Two-mode Dicke model of 20 + 20 qubits with a diamagnetic term and a direct dipole coupling

Qubits with Pauli matrices X, Y, Z form groups of N = 20 and 20, and Σₛ sums over group s. They couple to two untruncated modes through q = a + a†, q′ = b + b† and yₛ = ΣₛXᵢ/√Nₛ. In units of a's quantum,
H = a†a + 4b†b + 0.25Σ₁Zᵢ + 0.75Σ₂Zᵢ + 0.25q² + 0.2qy₁ + 0.3qy₂ − 0.3q′y₁ + 0.25q′y₂ + 0.1y₁y₂.
Enclose the ground energy E over all spin sectors, and ⟨q²⟩.

Bounds and percentage ranges are rounded outwards (lower ends down, upper ends up), and product states' energies are rounded up. Gaps and percentage errors come from the printed numbers.

With |A|² = A†A, a†a = |a − a†|²/4 + q²/4 − 1/2, so the commuting coordinates x = (q, q′, y₁, y₂) have the potential xᵀKx/4, with K = [2, 0, 0.4, 0.6; 0, 4, −0.6, 0.5; 0.4, −0.6, 0, 0.2; 0.6, 0.5, 0.2, 0]. The qubits' splittings are Δ = 0.5, 1.5. If each group were an oscillator (Holstein–Primakoff), the squared frequencies would be the eigenvalues of diag(1, 4, 0.5, 1.5)(K + diag(0, 0, 0.5, 1.5)), so z⁴ − 20.5z³ + 74.6925z² − 72.627z + 9.3828 = 0 and z ≈ 0.152, 1.34, 2.86, 16.2. The unrounded roots estimate E as (Σ√z − 7)/2 − 20 ≈ −19.872012. A product state with ⟨X⟩ = 0, 0, and each mode in its best Gaussian state, gives E ≤ −19.792893. Ritz's method on 19968 permutation-symmetric states about it gives E ≤ −19.871503, a gain of C ≈ 0.0786.

From below, subtract |A|²/4 for one operator A on each mode and each qubit, as if the ground state were a Gaussian in x.
For a: A = (a − a†) + 1.383q − 0.003q′ + 0.201y₁ + 0.208y₂. Its commutator leaves (1.383 − 1)/2 = 0.1915.
For b: A = 2(b − b†) − 0.006q + 1.994q′ − 0.279y₁ + 0.187y₂. Its commutator leaves (3.988 − 4)/2 = −0.006.
For a qubit of group 1: A = −icY + 0.714(X − y₁/√20) + (0.141q − 0.098q′ + 0.608y₁ + 0.079y₂)/√20. Its own X has the weight 0.714 + (0.608 − 0.714)/20 = 0.7087, so c = 0.5/0.7087 ≈ 0.70551714 makes the commutator supply 0.25Z. In the sum over the group, Σ(X − y/√N)² = N − y² and its cross terms cancel, so the group costs 20(c² + 0.714²)/4 ≤ 5.037753.
For a qubit of group 2: A = −icY + 1.228(X − y₂/√20) + (0.254q + 0.114q′ + 0.136y₁ + 1.191y₂)/√20. Its own X has the weight 1.228 + (1.191 − 1.228)/20 = 1.22615, so c = 1.5/1.22615 ≈ 1.2233414, and the cost is 20(c² + 1.228²)/4 ≤ 15.022741.
Let W's rows be the linear forms in x that end each A. What is left of K is
K + diag(0, 0, 0.714², 1.228²) − WᵀW = [0.002878, 0.000975, 0.000071, −0.000195; 0.000975, 0.001355, 0.001009, −0.000286; 0.000071, 0.001009, 0.003394, 0.000357; −0.000195, −0.000286, 0.000357, 0.005029].
That is positive semidefinite, with the nonzero pivots 0.0029, 0.0010, 0.0024, 0.0048, so E ≥ 0.1915 − 0.006 − 5.037753 − 15.022741 = −19.874994.

With more digits, and with parts of W left out:
restriction | lower bound | gap/C | time
no x in the modes' A (adiabatic) | −22.506 | 34 | 10 ms
W diagonal | −20.742 | 11 | 10 ms
no q or q′ in the qubits' A | −19.908 | 0.46 | 10 ms
no y in the modes' A | −20.174 | 3.8 | 10 ms
no restriction | −19.871569 | 8.4e-4 | 10 ms
The oscillator estimate is too low by 0.56% to 0.65% of C.

Re-optimized squares give H + 0.01q² ≥ −19.863942 and H − 0.01q² ≥ −19.879291. Subtracting E ≤ −19.871503 and dividing shows 0.7561 ≤ ⟨q²⟩ ≤ 0.7788 in the ground state, where a's vacuum has 1.

With one thing changed, and C taken afresh in each row:
change | product state's ⟨X⟩ | its energy | oscillator estimate | E | gap/C
mode–qubit couplings × 0.25 | 0, 0 | −19.7928932 | −19.8022510 | [−19.8022415, −19.8022388] | 2.9e-4
× 0.5 | 0, 0 | −19.7928932 | −19.8153266 | [−19.8152889, −19.8152823] | 2.9e-4
× 0.75 | 0, 0 | −19.792893 | −19.838017 | [−19.837881, −19.837860] | 4.7e-4
× 1.5 | 0, 0 | −19.7928 | −19.9934 | [−19.9882, −19.9871] | 0.0057
× 2 | 0.679, −0.026 | −20.032 | unstable | [−20.377, −20.320] | 0.20
each N × 4 | 0, 0 | −79.792893 | −79.872012 | [−79.871902, −79.871882] | 2.5e-4
each N × 20 | 0, 0 | −399.7928932 | −399.8720122 | [−399.8719908, −399.8719860] | 6.1e-5